A ground-state bootstrap for a spin-½ chain with YIY, XZ and ZX terms

Each site n ∈ ℤ has a spin ½, with Pauli matrices Xₙ, Yₙ, Zₙ, and

H = Σₙ [−YₙYₙ₊₂ + 0.5 (XₙZₙ₊₁ + ZₙXₙ₊₁)].

Without a trial state, bound ⟨YₙYₙ₊₂⟩ and the energy per site, e, in every translation-invariant ground state.

Bounds are rounded outwards (lower ones down, upper ones up). Widths and percentages come from the printed bounds.

A ground state is stationary and no local operator A can lower its energy, so ⟨[H, A]⟩ = 0 and ⟨A†[H, A]⟩ ≥ 0. Here

[H, Xₙ] = 2i(0.5Xₙ₋₁Yₙ + 0.5YₙXₙ₊₁ + Yₙ₋₂Zₙ + ZₙYₙ₊₂),
[H, Yₙ] = 2i(−0.5Xₙ₋₁Xₙ + 0.5Zₙ₋₁Zₙ − 0.5XₙXₙ₊₁ + 0.5ZₙZₙ₊₁),
[H, Zₙ] = 2i(−0.5Zₙ₋₁Yₙ − 0.5YₙZₙ₊₁ − Yₙ₋₂Xₙ − XₙYₙ₊₂).

A semidefinite program over locally translation-invariant density matrices on four spins gives only ⟨YₙYₙ₊₂⟩ ≥ −1. Each line adds one equation, or the real part of one inequality, rescaled and with its strings translated to the origin. It was picked for its gain and brevity, from up to 12 violated ones tried at that step. Its value at the previous optimum and the program's new bound follow.
- A = Z₁X₂: ⟨Z₁X₂ − 4Y₁Y₃⟩ ≤ 0 (was 4.00), and now ⟨YₙYₙ₊₂⟩ ≥ −0.175.
- A = 2Z₁ − X₂ + 2iY₁Z₂: ⟨17X₁Z₂ + 4Y₁Y₂ + 5Z₁X₂ − 36Y₁Y₃ + 8Z₁Z₃ + 8Y₁Y₄⟩ ≤ −8 (was 2.79), and now ⟨YₙYₙ₊₂⟩ ≥ −0.150.
- A = 2X₁Z₂ + Y₁Y₂ + 2Z₁X₂: ⟨5X₁Z₂ − 16Y₁Y₂ + 5Z₁X₂ + 4X₁X₃ − 32Y₁Y₃ + 4Z₁Z₃ − 16Y₁Y₄⟩ ≤ 0 (was 5.57), and now ⟨YₙYₙ₊₂⟩ ≥ −0.133.
- A = Y₁ + Y₂ + 2iX₁X₂: ⟨7X₁Z₂ + 4Y₁Y₂ + 7Z₁X₂ + 4X₁X₃ − 16Y₁Y₃⟩ ≤ −4 (was −3.24), and now ⟨YₙYₙ₊₂⟩ ≥ −0.104.

Starting afresh from e ≤ 1.225:
- A = X₂ − iX₁Y₂: ⟨2X₁Z₂ + Z₁X₂ + X₁X₃ − 4Y₁Y₃⟩ ≤ −1 (was 5.40), and now e ≤ 0.067.
- A = Z₂ + iY₁X₂ + 2iZ₁Y₂: ⟨X₁Z₂ + 4Z₁X₂ − X₁X₃ − 6Y₁Y₃ + Y₁Y₄⟩ ≤ −1 (was 2.47), and now e ≤ −0.083.
- A = 2Y₁ + iX₁X₂ − iZ₁Z₂: ⟨7X₁Z₂ + 7Z₁X₂ + 2X₁X₃ − 8Y₁Y₃ + 2Z₁Z₃ − 4Y₁Y₄⟩ ≤ −4 (was 3.04), and now e ≤ −0.154.
No short condition was found that clearly improves ⟨YₙYₙ₊₂⟩ ≤ 1.

The state may be averaged over complex conjugation and over the Pauli strings that commute with H, which settles many equations. With the remaining ones that fit the window (for single strings A within it), and the inequalities of all A on k adjacent spins, the bounds are as follows. Widths are those of e, relative to the estimate |e| ≈ 1.12432 from the trial state below.

spins | k | equations | ⟨YₙYₙ₊₂⟩ | e | width / |e| | time
3 | 1 | 0 | −0.334 to 1 | −1.225 to 0.001 | 109% | 0.04 s
4 | 2 | 0 | −0.078 to 1 | −1.225 to −0.275 | 84% | 0.06 s
5 | 3 | 6 | 0.101 to 1 | −1.150 to −0.457 | 62% | 0.2 s
6 | 4 | 24 | 0.236 to 1 | −1.150 to −0.574 | 51% | 4 s

A matrix-product state of bond dimension 32 has ⟨YₙYₙ₊₂⟩ = 0.8771 and proves e ≤ −1.12432. On six spins:

conditions | ⟨YₙYₙ₊₂⟩
equations only | −0.960 to 1
equations, k = 1 | −0.208 to 1
equations, k = 2 | −0.002 to 1
equations, k = 3 | 0.121 to 1
equations, k = 4 | 0.236 to 1
e ≤ −1.12432 only | 0.691 to 0.942
equations, k = 4, e ≤ −1.12432 | 0.795 to 0.885

The interval from commutators, of width 0.764, is 3.0 times wider than the one from the trial energy, of width 0.251. On six spins positivity alone gives e ≥ −1.150, and commutators add nothing to these digits. Without a trial state, the best bounds are 0.236 ≤ ⟨YₙYₙ₊₂⟩ ≤ 1 and −1.150 ≤ e ≤ −0.574. They come from the first table's row for six spins. The programs' certificates are not printed.